Two strictly correlated electrons in a double dot

In the continuous plane, the density ρ is a sum of normalized Gaussians ∝ exp(−a|r − R|²) with centres R on the z axis: weight 1.75 with a = 1 at z = 0 and weight 0.25 with a = 0.5 at z = 1.5. At distance d the two electrons repel with 1/d. V is the least mean repulsion of any plan, a joint distribution of their positions with density ρ.

Bounds on V are rounded outwards (lower ones down, upper ones up). Percentages come from the printed numbers.

Let s be the distance from the z axis. Each electron has ⟨z⟩ = 0.188, a variance of 0.8086 in z, and ⟨s²⟩ = 0.5625. The mean d² is at most 4(0.8086 + 0.5625), which would need a fixed centre of mass. As 1/d is falling and convex in d², V ≥ 0.427, which misses by 16% of V (in percentages, the best upper bound below stands for V). Independent electrons would repel by 1.13 (uncertified).

Putting them on opposite sides of the axis keeps ρ and maximizes d² = (z − z′)² + (s + s′)², which leaves a transport problem in the half-plane of (z, s). On a mesh, a plan that pairs cells gives an upper bound. A bilinear Kantorovich potential with u(r) + u(r′) ≤ 1/d everywhere gives V ≥ ∫ρu. Both allow for the curvature of 1/d, at most 2/d³, inside the cells, and for the density beyond the mesh.
cells | V ≥ | V ≤ | gap/V | time
18×6 | 0.427 | 0.523 | 19% | 0.2 s
30×10 | 0.4943 | 0.5129 | 3.7% | 0.5 s
48×16 | 0.5045 | 0.5101 | 1.1% | 3 s
72×24 | 0.50706 | 0.50917 | 0.41% | 21 s
108×36 | 0.50792 | 0.50881 | 0.17% | 140 s

Moving the dots, with their shapes fixed (72×24 cells):
centres | V ≥ | V ≤
0, 0.375 | 0.5371 | 0.5395
0, 0.75 | 0.5300 | 0.5324
0, 2.25 | 0.4817 | 0.4838

The rest is uncertified, from the finest mesh. For an electron at a given z, the table has the density per unit length, the mean number to its left, its partner's mean position and distance, u on and off the axis, and half the Hartree potential on the axis, which an independent partner would give. Only the potentials' slopes are comparable.
z | per length | number to the left | partner's z | distance | u, s = 0 | u, s = 0.6 | ½v_H
−1 | 0.37 | 0.14 | 0.6 | 1.9 | 0.226 | 0.178 | 1.06
−0.5 | 0.78 | 0.43 | 0.9 | 1.9 | 0.372 | 0.300 | 1.45
0 | 1.02 | 0.89 | 0.9 | 2.2 | 0.463 | 0.368 | 1.65
0.5 | 0.83 | 1.37 | −0.7 | 1.9 | 0.418 | 0.328 | 1.50
1 | 0.45 | 1.69 | −0.5 | 1.9 | 0.269 | 0.215 | 1.15
1.5 | 0.20 | 1.85 | −0.3 | 2.1 | 0.128 | 0.097 | 0.83
2 | 0.11 | 1.92 | −0.2 | 2.4 | 0.017 | −0.001 | 0.63
2.5 | 0.06 | 1.96 | −0.05 | 2.8 | −0.067 | −0.078 | 0.49

The plan has a correlation coefficient of −0.45 along the axis and −0.59 across it. Its mean d² is 4.138, against the limit of 5.48, and d has mean 2.006 and spread 0.34. With 1.55 electrons below z = 0.75, both lie on one side of it with probability 0.55; the least possible is 0.55, and independence gives 0.65.